A quantum Hall bilayer at total filling 2/5 of a Landau level that is 75% n = 1 and 25% n = 0, with bare Coulomb repulsion

Spin-polarized electrons, half in each of two infinite planes, are confined to a Landau level that is 75% n = 1 and 25% n = 0, at total filling ν = 2/5, with no tunnelling. Lengths are in magnetic lengths ℓ, and energies in e²/ℓ. The pair potential is v(r) = 1/r, with transform v̂(k) = 2π/k. The level's form factor is F = 1 − (3/8)x, with x = k². Between the layers it is v_o = v(√(r² + d²)), for separations d = 0.5, 1.5 and 5. We bound ε, the least interaction energy per particle less the uniform mean field, in this projected model.

Bounds are rounded outwards: lower ones and their terms down, and upper ones (the trial states' energies) up. Gaps and percentages come from the printed numbers.

A particle has on average aₘ ≥ 0 partners of relative angular momentum m in its own layer, and bₘ ≥ 0 in the other. The guiding centres Rⱼ have three nonnegative structure factors s = ⟨|Σⱼσⱼ exp(ik·Rⱼ)|²⟩/N, averaged over angles. In s₊, σ = 1 and the mean density's peak is removed; in s₋, σ = ±1 by layer; and in sₓ, σ flips the layer. With [f] = ∫s f exp(−x/2) dx, x = k² and Laguerre's Lₘ(x),

aₘ = 2/5 − 2(−1)ᵐ + ([Lₘ]₊ + [Lₘ]₋)/2, bₘ = 2/5 + ([Lₘ]₊ − [Lₘ]₋)/2, [Lₘ]ₓ = (−1)ᵐ(2 − bₘ).

The last relation holds because swapping a pair's labels is, by the statistics, swapping its positions. Likewise aₘ = 0 for even m. With U_± = F²(v̂ ± v̂_o)/(8π), ε = ε₀ + ([U₊]₊ + [U₋]₋)/2, where ε₀ = −½∫(U₊ + U₋) exp(−x/2) dx = −0.42104, rounded down. Since s ≥ 0, any W ≤ U has [W] ≤ [U], and any Y ≥ 0 has [Y] ≥ 0. A certificate is a W whose moment the constraints bound from below. Interval arithmetic proves each inequality for all x > 0.

d = 0.5.
W₊ = 0.06115L₀ + 0.0227L₁ + 0.03325L₂ + 0.0038L₃ = 0.1209 − 0.1006x + 0.04465x²/2 − 0.0038x³/6 ≤ U₊
W₋ = 0.05245L₀ + 0.0227L₁ + 0.02415L₂ + 0.0033L₃ = 0.1026 − 0.0809x + 0.03405x²/2 − 0.0033x³/6 ≤ U₋
Y = 0.0001L₀ ≥ 0

x | 0.5 | 1.2 | 2 | 2.9 | 4 | 6.8 | 11.4 | 15
U₊ | 0.3973 | 0.1090 | 0.0165 | 0.0016 | 0.0427 | 0.2929 | 0.9410 | 1.580
W₊ | 0.0761 | 0.0312 | 0.0039 | 0.0015 | 0.0352 | 0.2700 | 0.9371 | 1.498
U₋ | 0.0695 | 0.0291 | 0.0056 | 0.0006 | 0.0198 | 0.1678 | 0.6474 | 1.182
W₋ | 0.0663 | 0.0291 | 0.0045 | −0.0022 | 0.0162 | 0.1668 | 0.5781 | 0.8635
Y | 0.0001 | 0.0001 | 0.0001 | 0.0001 | 0.0001 | 0.0001 | 0.0001 | 0.0001

So [W₊]₊ + [W₋]₋ − [Y]ₓ = 0.2368 − 0.2418ν + 0.0088b₀ + 0.0454a₁ + 0.0091b₂ + 0.0071a₃ + 0.0005b₃, and ε ≥ −0.42104 + 0.07004 = −0.35100.

d = 1.5.
W₊ = 0.0975L₀ + 0.045L₁ + 0.0385L₂ + 0.0075L₃ = 0.1885 − 0.1445x + 0.061x²/2 − 0.0075x³/6 ≤ U₊
W₋ = 0.0935L₀ + 0.045L₁ + 0.0385L₂ + 0.0075L₃ = 0.1845 − 0.1445x + 0.061x²/2 − 0.0075x³/6 ≤ U₋
Y = 0.001L₀ ≥ 0

x | 0.5 | 1 | 1.6 | 2.1 | 4 | 7.5 | 7.8 | 10
U₊ | 0.3142 | 0.1194 | 0.0364 | 0.0087 | 0.0328 | 0.3048 | 0.3367 | 0.6031
W₊ | 0.1237 | 0.0733 | 0.0303 | 0.0080 | 0.0185 | 0.2930 | 0.3238 | 0.5435
U₋ | 0.1526 | 0.0759 | 0.0269 | 0.0069 | 0.0297 | 0.2950 | 0.3267 | 0.5927
W₋ | 0.1197 | 0.0693 | 0.0263 | 0.0040 | 0.0145 | 0.2890 | 0.3198 | 0.5395
Y | 0.0010 | 0.0010 | 0.0010 | 0.0010 | 0.0010 | 0.0010 | 0.0010 | 0.0010

So [W₊]₊ + [W₋]₋ − [Y]ₓ = 0.324 − 0.377ν + 0.005b₀ + 0.09a₁ + 0.015a₃, and ε ≥ −0.42104 + 0.08660 = −0.33444.

d = 5.
W₊ = 0.105L₀ + 0.0505L₁ + 0.0415L₂ + 0.0085L₃ = 0.2055 − 0.159x + 0.067x²/2 − 0.0085x³/6 ≤ U₊
W₋ = W₊ ≤ U₋

x | 0.5 | 1 | 1.8 | 2.9 | 4 | 7.6 | 10 | 15
U₊ | 0.2402 | 0.0983 | 0.0197 | 0.0011 | 0.0313 | 0.3104 | 0.5979 | 1.381
W₊ | 0.1342 | 0.0786 | 0.0196 | −0.0084 | 0.0148 | 0.3102 | 0.5488 | 0.5768
U₋ | 0.2266 | 0.0970 | 0.0197 | 0.0011 | 0.0312 | 0.3104 | 0.5979 | 1.381

So [W₊]₊ + [W₋]₋ = 0.35 − 0.411ν + 0.101a₁ + 0.017a₃, and ε ≥ −0.42104 + 0.09280 = −0.32824.

Upper bounds come from Hartree–Fock states. In a coherent one every electron is in the layers' even superposition, and in a staggered one each layer has its own shifted copy of the pattern.

State | d = 0.5 | d = 1.5 | d = 5
coherent uniform occupation | −0.1464 | −0.1260 | −0.1025
coherent stripes | −0.2877 (period 4.5) | −0.2514 (period 4.6) | −0.2024 (period 4.5)
coherent triangular Wigner crystal | −0.3033 | −0.2647 | −0.2131
coherent triangular crystal of 2-particle bubbles | −0.2923 | −0.2564 | −0.2056
coherent triangular crystal of 3-particle bubbles | −0.2671 | −0.2372 | −0.1906
staggered stripes | −0.2799 (period 8.1) | −0.2590 (period 5.6) | −0.2563 (period 5.1)
staggered triangular Wigner crystal | −0.3035 | −0.2992 | −0.2973
staggered square Wigner crystal | −0.3102 | −0.2993 | −0.2942
staggered square crystal of 2-particle bubbles | −0.2799 | −0.2436 | −0.2170

Optimized lower bounds follow, first from the pair constraints up to a given m, and last with one group of them left out.

Constraints | d = 0.5 | d = 1.5 | d = 5 | Time
s ≥ 0 alone | −0.4211 | −0.4211 | −0.4211 | –
m ≤ 1 | −0.4204 | −0.4201 | −0.4201 | 0.1 s
m ≤ 3 | −0.3506 | −0.3309 | −0.3282 | 0.1 s
m ≤ 5 | −0.3503 | −0.3236 | −0.3176 | 0.1 s
m ≤ 7 | −0.3502 | −0.3233 | −0.3161 | 0.2 s
m ≤ 11 | −0.3495 | −0.3231 | −0.3160 | 0.3 s
m ≤ 15 | −0.3492 | −0.3229 | −0.3158 | 0.5 s
m ≤ 19 | −0.3491 | −0.3229 | −0.3156 | 0.6 s
m ≤ 19 without the statistics' zeros | −0.3491 | −0.3230 | −0.3158 | –
m ≤ 18 without aₘ ≥ 0 | −0.3758 | −0.3725 | −0.3721 | –
m ≤ 19 without bₘ ≥ 0 | −0.3575 | −0.3249 | −0.3157 | –
m ≤ 19 without sₓ ≥ 0 | −0.3492 | −0.3229 | −0.3156 | –

With gaps relative to the best trial energy:
At d = 0.5, −0.3491 ≤ ε ≤ −0.3102 (13%).
At d = 1.5, −0.3229 ≤ ε ≤ −0.2993 (7.9%).
At d = 5, −0.3156 ≤ ε ≤ −0.2973 (6.2%).

The first amplitudes at the relaxations' optima are uncertified, and 0 means under 0.0005.

m | 0 | 1 | 2 | 3 | 4 | 5 | 6 | 7
pseudopotential Vₘ in a layer | 0.647 | 0.469 | 0.409 | 0.304 | 0.258 | 0.228 | 0.207 | 0.191
d = 0.5, Vₘ across | 0.534 | 0.419 | 0.355 | 0.293 | 0.253 | 0.226 | 0.206 | 0.190
d = 0.5, aₘ | 0 | 0 | 0 | 0 | 0 | 1.98 | 0 | 0
d = 0.5, bₘ | 0 | 0.20 | 0 | 0 | 3.42 | 0.87 | 0 | 0
d = 1.5, Vₘ across | 0.385 | 0.329 | 0.288 | 0.256 | 0.230 | 0.210 | 0.194 | 0.182
d = 1.5, aₘ | 0 | 0 | 0 | 0 | 0 | 0 | 0 | 2.49
d = 1.5, bₘ | 0 | 0.28 | 0 | 0.68 | 3.17 | 0 | 0 | 0
d = 5, Vₘ across | 0.179 | 0.170 | 0.162 | 0.155 | 0.149 | 0.143 | 0.138 | 0.133
d = 5, aₘ | 0 | 0 | 0 | 0 | 0 | 0 | 0 | 0.83
d = 5, bₘ | 0 | 0 | 1.18 | 1.83 | 0 | 0 | 0 | 0